Lower bounds from spin-reflection positivity for an acyclic C₁₁H₁₃ radical in the Hubbard model

The molecule is C₁₁H₁₃, with the SMILES [CH2]C=CC(=CC=C)C(=C)C=C. Its 11 carbons, numbered in that order, have one π orbital each, and the 10 bonds are 1–2–…–7, 8–9, 10–11, 4–8 and 8–10. The Hamiltonian is H = −t Σ hᵢⱼ + U Σ nᵢ↑nᵢ↓, where hᵢⱼ = Σσ (c†ᵢσ cⱼσ + h.c.) hops along a bond. Here t = 1 and U = 2, so energies are in units of t.

E(M) is the lowest energy of this finite lattice model with 11 π electrons and Sᶻ = M, that is, with total spin at least M. We certify these energies and the spin gap.

Bounds are rounded outwards (lower ones down, upper ones up), unless marked ≈. Differences and percentages come from the printed numbers, and errors marked < are rounded up.

Atoms 1, 3, 5, 7, 8 and 11 form one sublattice, against five in the other, and we start from half the difference, M = 1/2. Exchange particles and holes for the down spins, with a sign on one sublattice. A state becomes a 462×462 matrix W, indexed by the occupations a of six up electrons and b of six down holes. H acts as L(W) = TW + WT + D∘W, where T is the spinless hopping, ∘ multiplies entries, and D(a, b) = 12 − 2a·b. The cross term is minus a Gram matrix.

Replacing a Hermitian W by |W| can't raise that term and changes no other, so some lowest state has W₀ ⪰ 0 (Lieb). If W ≻ 0 and L(W) ⪰ eW, then E(1/2) tr(W₀W) = tr(W₀L(W)) ≥ e tr(W₀W). This matrix form of Barta's bound needs only 462×462 factorizations for 213,444 amplitudes. The Hückel levels are ±2.165, ±1.528, ±1.414, ±0.854, ±0.501 and 0. W = 1 has L(W) = 2T, so the lowest six give e ≈ 2×(−6.462) = −12.924. The best determinant found gives −7.75231 and a converged Lanczos vector −8.50831. Errors below are measured from the latter, as shares of the correlation energy between the two, 0.75600.

The matrix exp(−βT) is a projected spin-density-wave state, and multiplying its entries by exp(−gD), a Gutzwiller factor, keeps it positive. With tr W² = 1 and δ = 10⁻⁷ added to the diagonal, the largest e and the Rayleigh quotient bracket E(1/2) (a dash is below −100):

β | g = 0 | g = 0.05 | g = 0.1 | g = 0.2 | g = 0.3
0.3 | [−10.3, −5.0] | [−10.5, −4.7] | [−10.7, −4.4] | [−11.0, −3.8] | [−11.3, −3.2]
0.5 | [−9.38, −6.7] | [−9.6, −6.5] | [−9.8, −6.2] | [−10.2, −5.5] | [−10.5, −4.8]
0.7 | [−18.3, −7.5] | [−9.21, −7.4] | [−9.22, −7.2] | [−9.6, −6.7] | [−10.0, −6.0]
1.5 | [–, −7.85] | [−42, −8.09] | [−19, −8.24] | [−8.84, −8.24] | [−9.18, −7.89]
3 | [–, −7.64] | [−61, −7.98] | [−30, −8.22] | [−17.6, −8.413] | [−14.9, −8.23]
10 | [–, −7.54] | [–, −7.90] | [−85, −8.15] | [−55, −8.37] | [−49, −8.23]

The best lower bound here, at β = 1.5 and g = 0.2, errs by 44%, and the best upper bound, at β = 3 and g = 0.2, by 13%. The latter state's own lower bound is worse than that of W = 1. Lanczos vectors grown from W = 1 needn't be positive, so δ is tuned for their lower bounds.

steps | least eigenvalue of W | δ | E(1/2) ≥ | error | E(1/2) ≤ | error
4 | −0.04 | 0.1 | −10.28 | 234% | −6.837 | 221%
8 | −0.01 | 0.1 | −9.17 | 88% | −8.288 | 29%
12 | −0.01 | 0.3 | −10.60 | 277% | −8.474 | 4.5%
16 | −0.001 | 0.01 | −10.31 | 238% | −8.5055 | 0.37%
24 | −5×10⁻⁵ | 3×10⁻⁴ | −8.69 | 24% | −8.50829 | 0.0026%
32 | −8×10⁻⁷ | 3×10⁻⁵ | −8.529 | 2.7% | −8.50831 | <0.002%

After 81 Lanczos steps, W's eigenvalues begin 0.885, 0.237, 0.204, 0.172 and 0.155. With δ = 10⁻⁹ it proves −8.50832 ≤ E(1/2) ≤ −8.50831, in 2.9 s. Other sectors go the same way.

M | size of W | free electrons | E(M) ≥ | E(M) ≤ | E(M) − E(M − 1)
1/2 | 462 | −12.924 | −8.5084 | −8.5083 | –
3/2 | 330 | −11.922 | −7.8639 | −7.8638 | [0.6444, 0.6446]
5/2 | 165 | −10.214 | −6.7402 | −6.7401 | [1.1236, 1.1238]
7/2 | 55 | −7.386 | −4.8699 | −4.8698 | [1.8702, 1.8704]
9/2 | 11 | −4.330 | −2.8977 | −2.8976 | [1.9721, 1.9723]
11/2 | 1 | 0.000 | 0.0000 | 0.0000 | [2.8976, 2.8977]

So the ground state is a doublet, and the lowest state of higher spin is 0.6444 to 0.6446 above it, against 1.002 for free electrons.